Stark shift of 4-methylisothiazole at 3 kV/cm

Treat 4-methylisothiazole (SMILES Cc1cnsc1) as a rigid rotor with principal axes a, b and c, ignoring nuclear spin. Its calculated dipole (B3LYP/def2-SVPD) is 2.44 D along the a axis and 1.53 D along the b axis. With no angular momentum about the field, a state is a function of the field's direction n = (x, y, z) in the frame (a, b, c). In GHz, with its rounded rotational constants, a coupling of 0.5034 per D·kV/cm and L = −i n×∇ on the unit sphere,

H = 7.28 L_x² + 2.49 L_y² + 1.88 L_z² − 3.68x − 2.31y.

Bound its lowest eigenvalue E, and how well 3 kV/cm orients the dipole. All claims are about this model, not about experiment.

Bounds, including derived ones and any figure marked "at least", are rounded outwards (lower ones down, upper ones up), and the field term's minimum is rounded down. Gaps and percentages come from the printed bounds.

The field term alone gives E ≥ −4.34494. To use the kinetic energy, take Barta's bound E ≥ min Hψ/ψ with ψ = exp(k·n). The linear part of this local energy is (4.37k_x − 3.68)x + (9.16k_y − 2.31)y, when k_z = 0, and the rest is −7.28(n×k)_x² − 2.49(n×k)_y² − 1.88(n×k)_z². Cancelling the linear part, with k ≈ (0.842, 0.252, 0), proves E ≥ −2.23. The better choice k = (0.6, 0.2, 0) has

Hψ/ψ ≈ −1.058x − 0.478y − 0.0752x² + 0.4512xy − 0.6768y² − 1.1876z².

Add 1.188(x² + y² + z² − 1), which is zero, and complete the squares:

1.113(x + 0.2027y − 0.4754)² + 0.4655(y − 0.2831)² + 0.0004z² − 1.4768.

Done in exact fractions, this gives E ≥ −1.477.

From above, k = (0.72, 0.23, 0) has |⟨n⟩| = coth 2|k| − 1/(2|k|) = 0.4407342, with |k| = 0.7558439, and energy (0.4407342/0.7558439)(2.185·0.72² + 4.58·0.23² − 3.68·0.72 − 2.31·0.23). Hence E ≤ −1.0530.

For a convergent ladder, keep the spherical harmonics up to J, and within the rest replace the field term by its minimum, about −4.34494. That lowers H and leaves only shell J + 1 coupled; higher shells lie above 1.88(J + 2)(J + 3) − 4.34494. At J = 0 the coupled levels solve E = −3.68²/[3(0.025 − E)] − 2.31²/[3(4.815 − E)], the rest of shell 1 lies at 5.425, and the bound is the least of all these.

J | lower | Ritz (upper) | gap/|E| | time
0 | −2.3 | 0 | 217% | 5 ms
1 | −1.081 | −1.013 | 6.4% | 5 ms
2 | −1.06128 | −1.06069 | 0.056% | 7 ms
3 | −1.0611881 | −1.0611863 | 0.00017% | 7 ms
4 | −1.0611880 | −1.0611879 | 9.4×10⁻⁶% | 7 ms

So the exponentials miss E by 39% from below and 0.77% from above, and the ladder passes them at J = 1 and J = 2. Second-order perturbation theory, −(3.68²/4.37 + 2.31²/9.16)/3 = −1.227, is too low by at least 0.16. Harmonic libration about the field, with quanta 4.042 and 5.780, gives half their sum less 4.34494, or 0.566, too high by at least 1.6. Taken alone, the dipole along a gives [−0.90099, −0.90098] and the dipole along b gives [−0.19147, −0.19146]; their sum is too low by at least 0.031.

E is concave in the field, and its slope against the relative field is −√(3.68² + 2.31²)⟨cos⟩, for the angle between dipole and field. At 2.97 and 3.03 kV/cm it is at least −1.04248 and −1.08002, against at most −1.06118 midway. So (−1.04248 + 1.06118)/0.01 ≤ √(3.68² + 2.31²)⟨cos⟩ ≤ (−1.06118 + 1.08002)/0.01, and for 4-methylisothiazole ⟨cos⟩ lies in [0.4303, 0.4337]. The last Ritz state has ⟨n⟩ = (0.424, 0.138, 0), uncertified, for a dipole along (0.847, 0.532, 0). The next eigenvalue of this H, 4.37 above E without a field, lies in [4.715359, 4.715360] by the last row's matrices, which is 5.77654 to 5.77655 above it.

Gaps and ratios use the printed bounds unless stated. Intermediate decimals and uncertified values are each rounded from full precision. The comparisons with E use the table's best bounds, which are tighter than the worked exponentials'.